Replacing the long-range repulsion in a C₁₂H₁₀ hydrocarbon with two squares by a short-range lower bound

The molecule is C₁₂H₁₀, with the SMILES C=CC(C=C)=C1C2=CC=C2C1=C. Its 12 carbons, numbered in that order, have one π orbital each, and the 13 bonds are 1–2–3–4–5, 6–7–…–12, 3–6, 6–11 and 7–10. The Hamiltonian is H = −Σ tᵢⱼhᵢⱼ + U Σ nᵢ↑nᵢ↓ + Σ Vᵢⱼ(nᵢ − 1)(nⱼ − 1), where hᵢⱼ = Σσ (c†ᵢσ cⱼσ + h.c.) hops along a bond. The hopping tᵢⱼ is 2.6 eV on 1–2, 3–6, 4–5 and 11–12, 2.2 eV on 2–3, 3–4, 6–7, 6–11 and 10–11, and 2.4 eV on the other bonds, with U = 11.13 eV. The geometry is idealized as flat, with bonds of 1.4 Å, regular rings, radial bonds from the rings and 120° angles in the chains; 1–2–3–6, 6–3–4–5 and 2–3–6–7 are trans. The last sum has each pair of atoms once. At r Å apart, Vᵢⱼ is the Mataga–Nishimoto form U/(1 + Ur/14.4) rounded to 0.01 eV, which at the shortest distances gives 5.35 eV at 1.40 Å, 4.40 eV at 1.98 Å and 3.87 eV at 2.425 Å.

E₀ is the lowest energy of this finite Pariser–Parr–Pople model with 12 π electrons. How much of the repulsion can a short-range model keep, while staying below it as an operator?

Bounds are rounded outwards (lower ones down, upper ones up), and the uniform repulsion W is rounded down. Errors come from the printed numbers.

Up to one-body terms the repulsion is ½Σᵢⱼ Vᵢⱼnᵢnⱼ, with Vᵢᵢ = U. Some of its rows are:
atom 1: 11.13, 5.35, 3.87, 3.52, 3.87, 2.88, 2.29, 1.89, 1.77, 2.09, 2.49, 2.43
atom 2: 5.35, 11.13, 5.35, 3.87, 3.52, 3.87, 2.83, 2.22, 2.11, 2.59, 3.28, 3.13
atom 3: 3.87, 5.35, 11.13, 5.35, 3.87, 5.35, 3.71, 2.76, 2.49, 3.08, 3.71, 3.08
atom 4: 3.52, 3.87, 5.35, 11.13, 5.35, 3.87, 3.28, 2.64, 2.26, 2.59, 2.83, 2.38
atom 5: 3.87, 3.52, 3.87, 5.35, 11.13, 2.88, 2.49, 2.11, 1.85, 2.09, 2.29, 2.04
atom 6: 2.88, 3.87, 5.35, 3.87, 2.88, 11.13, 5.35, 3.52, 3.25, 4.40, 5.35, 3.71

Put xᵢ = nᵢ − 1, so that Σxᵢ = 0; all eigenvalues below are on such neutral vectors. If V − W is positive semidefinite on them, dropping ½x·(V − W)x can only lower the energy. This is Onsager's argument, and it leaves the repulsion W and a one-body potential. The simpler model's ground state, tried in the full H, also gives an upper bound. A uniform on-site W can be as large as V's least eigenvalue, 4.427 eV, whose charge pattern is (0.05, −0.14, 0.35, −0.15, 0.05, −0.48, 0.42, −0.22, 0.22, −0.38, 0.42, −0.12). With W = 4.42 eV, the dropped term's mean in H's numerical ground state is spread over V's eigenvectors as follows.

eigenvalue v | ⟨x²⟩ along it | ½(v − 4.42)⟨x²⟩
4.427 | 0.4994 | 0.002
4.770 | 0.4573 | 0.080
5.167 | 0.4192 | 0.157
5.399 | 0.4788 | 0.234
5.468 | 0.4059 | 0.213
6.537 | 0.2629 | 0.278
6.736 | 0.3471 | 0.402
8.494 | 0.1226 | 0.250
9.166 | 0.1327 | 0.315
11.078 | 0.0927 | 0.309
16.978 | 0.0443 | 0.278

A small semidefinite program then chooses, for each of three ranges, a W that is positive semidefinite on neutral vectors and makes that mean nearly least, and V − W ⪰ 0 is checked exactly after rounding. The longest-ranged W is not shown. The table has each entry where some W isn't 0.

atom or pair | V | W on-site | W up to one bond
1 | 11.13 | 5.99 | 6.97
2 | 11.13 | 4.80 | 6.87
3 | 11.13 | 3.89 | 6.18
4 | 11.13 | 5.12 | 6.88
5 | 11.13 | 5.52 | 7.14
6 | 11.13 | 5.11 | 5.76
7 | 11.13 | 3.26 | 5.42
8 | 11.13 | 5.77 | 7.39
9 | 11.13 | 4.12 | 7.11
10 | 11.13 | 5.15 | 5.39
11 | 11.13 | 3.15 | 6.28
12 | 11.13 | 7.39 | 7.36
1–2 | 5.35 | 0 | 1.53
2–3 | 5.35 | 0 | 0.98
3–4 | 5.35 | 0 | 0.93
3–6 | 5.35 | 0 | 0.78
4–5 | 5.35 | 0 | 1.64
6–7 | 5.35 | 0 | 0.64
6–11 | 5.35 | 0 | 0.72
7–8 | 5.35 | 0 | 0.93
7–10 | 5.35 | 0 | −0.02
8–9 | 5.35 | 0 | 1.68
9–10 | 5.35 | 0 | 0.72
10–11 | 5.35 | 0 | 0.67
11–12 | 5.35 | 0 | 1.38

Each interacting model's energy is certified by Barta's inequality in Lieb's cone of spin-reflection-positive states, in about 7.3 s. The best determinant found, which breaks spin symmetry with |n↑ − n↓| up to 0.67, gives −19.603 eV, which is 2.367 eV above the last row's upper bound. Errors are measured from that bound, as shares of this correlation energy.

W | largest eigenvalue of V − W | dropped term's mean in H's state | Σ⟨nᵢ↑nᵢ↓⟩ in the simpler model | E₀ ≥ | E₀ ≤ | lower bound's error
none (Hartree) | 16.98 | 9.728 | degenerate | −35.443 | – | 569%
uniform on-site | 12.56 | 2.518 | 1.95 | −24.842 | −21.530 | 121%
on-site | 12.11 | 1.781 | 1.85 | −24.018 | −21.631 | 87%
up to one bond | 8.56 | 0.774 | 1.73 | −22.800 | −21.906 | 35%
up to two bonds | 5.81 | 0.384 | 1.68 | −22.372 | −21.951 | 17%
all of V | 0.00 | 0.000 | 1.63 | −21.971 | −21.970 | –

Cutting V off in the fluctuations x, while keeping the one-body potential, isn't safe. Taking U alone or U and the bonds' Vᵢⱼ as W leaves least eigenvalues of −6.70 and −8.04 eV in V − W, and gives energies of about −15.421 and −23.335 eV, the first of which is above E₀.